Casimir inequalities for a spin-½ Heisenberg strip with three sites, two squares and one hexagon per cell

Each cell n ∈ ℤ has spins aₙ, bₙ and cₙ of length ½ (ħ = 1), and

H = Σₙ [3 (aₙ·bₙ + aₙ·cₙ + cₙ·aₙ₊₂) + 2 (aₙ·aₙ₊₁ + bₙ·bₙ₊₁)].

Bound the ground-state energy per cell, e, in exact rationals by adding angular momenta.

Bounds and percentage ranges are rounded outwards (lower ends down, upper ends up), but a fraction's decimal after ≈ is rounded to the nearest. The gap and percentages come from the printed bounds.

Averaged over n, let x = ⟨aₙ·bₙ⟩, y = ⟨aₙ·cₙ + cₙ·aₙ₊₂⟩/2, z = ⟨aₙ·aₙ₊₁⟩ and u = ⟨bₙ·bₙ₊₁⟩, so that e = 3x + 6y + 2z + 2u. A block here is two groups of spins, with one coupling inside each and one between them. The pairs in a group of total length A add up to [A(A + 1) − Σs(s + 1)]/2, and groups of lengths A ≥ B have a scalar product in [−B(A + 1), AB]. A block's lowest level, averaged over its images under the lattice's symmetries, is a linear inequality on the means, and a linear program combines these.

Single bonds give x ≥ −3/4, y ≥ −3/4, z ≥ −3/4 and u ≥ −3/4, so e ≥ −9/4 − 9/2 − 3/2 − 3/2 = −39/4 = −9.75.

Blocks of three spins:
- a₁·(b₁ + c₁) ≥ −½×(1 + 1), so x + y ≥ −1 (the last optimum had −3/2).
- c₁·(a₁ + a₃) ≥ −½×(1 + 1), so y ≥ −1/2 (was −3/4).
- a₂·(a₁ + a₃) ≥ −½×(1 + 1), so z ≥ −1/2 (was −3/4).
- b₂·(b₁ + b₃) ≥ −½×(1 + 1), so u ≥ −1/2 (was −3/4).
Then e = 3(x + y) + 3y + 2z + 2u ≥ −3 − 3/2 − 1 − 1 = −13/2 = −6.5. An optimal point is x = −1/2, y = −1/2, z = −1/2, u = −1/2.

Blocks of four spins:
- a₃·(c₁ + b₃ + c₃) ≥ −½×(3/2 + 1), so x + 2y ≥ −5/4 (was −3/2).
- a₂·(a₁ + b₂ + a₃) ≥ −½×(3/2 + 1), so x + 2z ≥ −5/4 (was −3/2).
- b₂·(b₁ + a₂ + b₃) ≥ −½×(3/2 + 1), so x + 2u ≥ −5/4 (was −3/2).
- a₃·(c₁ + a₂ + c₃) ≥ −½×(3/2 + 1), so 2y + z ≥ −5/4 (was −3/2).
Then e = (5/3)(x + 2y) + (1/3)(x + 2z) + (x + 2u) + (4/3)(2y + z) ≥ −25/12 − 5/12 − 5/4 − 5/3 = −65/12 ≈ −5.4167. An optimal point is x = −5/12, y = −5/12, z = −5/12, u = −5/12.

Blocks of five spins:
- a₃·(c₁ + a₂ + b₃ + c₃) ≥ −½×(2 + 1), so x + 2y + z ≥ −3/2 (was −5/3).
Then e = (x + 2y) + (x + 2y + z) + (x + 2u) + (2y + z) ≥ −5/4 − 3/2 − 5/4 − 5/4 = −21/4 = −5.25. An optimal point is x = −1/4, y = −1/2, z = −1/4, u = −1/2. Such blocks of six gain nothing in x, y, z and u alone.

All two-group blocks of up to six among nine consecutive spins (ordered a₁, b₁, c₁, a₂, …), with 18 unknowns, stay at −21/4.

From above, take products of blocks in which two groups at full length are coupled to their least total spin. The projection theorem gives the moments, and a bond between blocks has their product. Periods of 1, 2 and 3 cells were searched.
- Single spins, repeated every two cells: point a₁, b₂, c₂ up and b₁, c₁, a₂ down. Then x = −1/4, y = −1/4, z = −1/4 and u = −1/4, so e ≤ −13/4 = −3.25.
- Pairs: nothing lower was found.
- Up to five spins, repeated every two cells: couple b₁ + c₁ (spin 1) with a₁ to total spin ½, pointing up, so that, for example, ⟨a₁·b₁⟩ = −1/2, ⟨bᶻ₁⟩ = 1/3 and ⟨aᶻ₁⟩ = −1/6; likewise b₂ + c₂ with a₂, pointing down. Then x = −1/2, y = (−2×1/2 − 2×1/18)/4 = −5/18, z = −1/36 and u = −1/9, so e ≤ −31/9 ≈ −3.4444.

Numerically, weighted clusters of 13 spins certify e ≥ −4.730 (2 s for the best cluster tried), and a matrix-product state of bond dimension 32 certifies e ≤ −4.538 (2 s). The gap between the rational bounds −21/4 and −31/9 is 1.81, about 40% of |e| ≈ 4.538. By the numerical bounds, the rational lower bound's own error is 28 to 40% of that gap.

The matrix-product state has x = −0.359, y = −0.378, z = −0.231 and u = −0.365 (uncertified). Its excess over −21/4, which includes its own error, is the sum of each inequality's slack times its multiplier:

inequality | slack | multiplier | product
x + 2y ≥ −5/4 | 0.135 | 1 | 0.135
x + 2y + z ≥ −3/2 | 0.154 | 1 | 0.154
x + 2u ≥ −5/4 | 0.161 | 1 | 0.161
2y + z ≥ −5/4 | 0.263 | 1 | 0.263

These products, from the rounded means, add up to 0.713.

With coupling J on the z and u bonds, e = 3x + 6y + Jz + Ju. Other blocks then matter too:
- a₃·(c₁ + a₂ + c₃ + a₄) ≥ −½×(2 + 1), so y + z ≥ −3/4.

J | optimal x, y, z, u | e ≥
0 to 6 | −1/4, −1/2, −1/4, −1/2 | −15/4 − (3/4)J
6 to 12 | −1/4, −1/4, −1/2, −1/2 | −9/4 − J